Five strictly correlated electrons in a row of two model atoms

On a continuous line, the density ρ is a sum of normalized peaks, with weights 3 for exp(−3|x|) and 2 for exp(−2|x − 3|). Pairs at distance d repel with w = 1/d. V is the least mean repulsion of any plan, a joint distribution of the five positions with density ρ.

Bounds on the repulsion are rounded outwards (lower ones down, upper ones up), but the terms of a sum to the nearest. Gaps come from the printed numbers.

Let N(x) be the mean number to the left of x. For falling, convex w, Seidl's plan is optimal (Colombo, De Pascale and Di Marino): draw t uniformly from (0, 1), and put the electrons where N(x) = t, t + 1, t + 2, t + 3 and t + 4. It keeps the count in every interval as steady as whole numbers allow. Here the electrons' territories meet at x = −0.14, 0.13, 1.28 and 3.00.

To bound its energy, cut t into K equal slices. Since w is convex, a pair's mean repulsion in a slice is at least w at its mean distance (Jensen), and at most the chord of w there, drawn across all distances that the positions' ranges allow (w at the least, if they are unbounded). For K = 5, with the chords from unrounded positions:
t | ranges of the positions | mean positions | repulsion ≥ | ≤
0 to 0.2 | −∞ to −0.67, −0.14 to −0.07, 0.13 to 0.21, 1.28 to 2.20, 3.00 to 3.11 | −1.007, −0.104, 0.170, 1.826, 3.054 | 1.107 + 0.850 + 0.353 + 0.246 + 3.650 + 0.518 + 0.317 + 0.604 + 0.347 + 0.814 ≥ 8.80 | 10.62
0.2 to 0.4 | −0.67 to −0.44, −0.07 to −0.02, 0.21 to 0.30, 2.20 to 2.54, 3.11 to 3.26 | −0.544, −0.049, 0.253, 2.391, 3.180 | 2.020 + 1.255 + 0.341 + 0.269 + 3.311 + 0.410 + 0.310 + 0.468 + 0.342 + 1.267 ≥ 9.99 | 10.56
0.4 to 0.6 | −0.44 to −0.31, −0.02 to 0.02, 0.30 to 0.44, 2.54 to 2.74, 3.26 to 3.46 | −0.3693, −0.0006, 0.3650, 2.6506, 3.3500 | 2.712 + 1.362 + 0.331 + 0.269 + 2.735 + 0.377 + 0.298 + 0.438 + 0.335 + 1.430 ≥ 10.28 | 10.81
0.6 to 0.8 | −0.31 to −0.21, 0.02 to 0.07, 0.44 to 0.66, 2.74 to 2.89, 3.46 to 3.80 | −0.256, 0.047, 0.534, 2.820, 3.612 | 3.3003 + 1.2658 + 0.3251 + 0.2585 + 2.0534 + 0.3606 + 0.2805 + 0.4374 + 0.3249 + 1.2626 ≥ 9.86 | 10.42
0.8 to 1 | −0.21 to −0.14, 0.07 to 0.13, 0.66 to 1.28, 2.89 to 3.00, 3.80 to ∞ | −0.1716, 0.1029, 0.8945, 2.9464, 4.3047 | 3.643 + 0.938 + 0.321 + 0.223 + 1.263 + 0.352 + 0.238 + 0.487 + 0.293 + 0.736 ≥ 8.49 | 9.74

Averaging over the slices, with the last upper bound standing for V in gap/V:
K | V ≥ | V ≤ | gap/V | time
1 | 8.58 | no bound | – | 0.01 s
2 | 9.17 | 15.42 | 65% | 0.01 s
5 | 9.484 | 10.430 | 9.9% | 0.03 s
20 | 9.569 | 9.648 | 0.82% | 0.09 s
100 | 9.5777 | 9.5836 | 0.062% | 0.4 s
500 | 9.57836 | 9.57896 | 0.0063% | 2 s

The dual certificate is the Kantorovich potential u, whose slope at x is the leftward force from the other electrons when one is at x. With u(−∞) = 0, uncertified and from unrounded positions:
x | ρ | N(x) | the others | u′ | u
−1.5 | 0.050 | 0.017 | −0.1, 0.1, 1.4, 3.0 | 1.07 | 1.92
−1 | 0.22 | 0.075 | −0.1, 0.2, 1.8, 3.0 | 2.20 | 2.69
−0.5 | 1.0 | 0.336 | 0.0, 0.3, 2.5, 3.2 | 6.59 | 4.62
0 | 4.5 | 1.502 | −0.4, 0.4, 2.7, 3.3 | 0.27 | 9.75
0.5 | 1.0 | 2.672 | −0.3, 0.0, 2.8, 3.6 | −6.12 | 4.90
1 | 0.26 | 2.944 | −0.2, 0.1, 3.0, 4.4 | −1.69 | 3.21
1.5 | 0.15 | 3.033 | −1.3, −0.1, 0.1, 3.0 | −0.62 | 2.69
2 | 0.28 | 3.132 | −0.8, −0.1, 0.2, 3.1 | 0.22 | 2.58
2.5 | 0.74 | 3.367 | −0.5, 0.0, 0.3, 3.2 | 1.41 | 2.97
3 | 2.0 | 4.000 | −0.1, 0.1, 1.3, 7.3 | −0.51 | 3.56
3.5 | 0.74 | 4.632 | −0.3, 0.0, 0.5, 2.8 | −2.14 | 2.60
4 | 0.27 | 4.865 | −0.2, 0.1, 0.8, 2.9 | −1.09 | 1.82
4.5 | 0.10 | 4.950 | −0.2, 0.1, 1.0, 3.0 | −0.61 | 1.41
5 | 0.037 | 4.982 | −0.1, 0.1, 1.2, 3.0 | −0.40 | 1.17

Moving the peaks, with their shapes fixed (K = 200):
centres | V ≥ | V ≤
0, 1.5 | 12.4068 | 12.4093
0, 2.25 | 10.4757 | 10.4779
0, 4.5 | 8.7894 | 8.7916
0, 6 | 8.4311 | 8.4334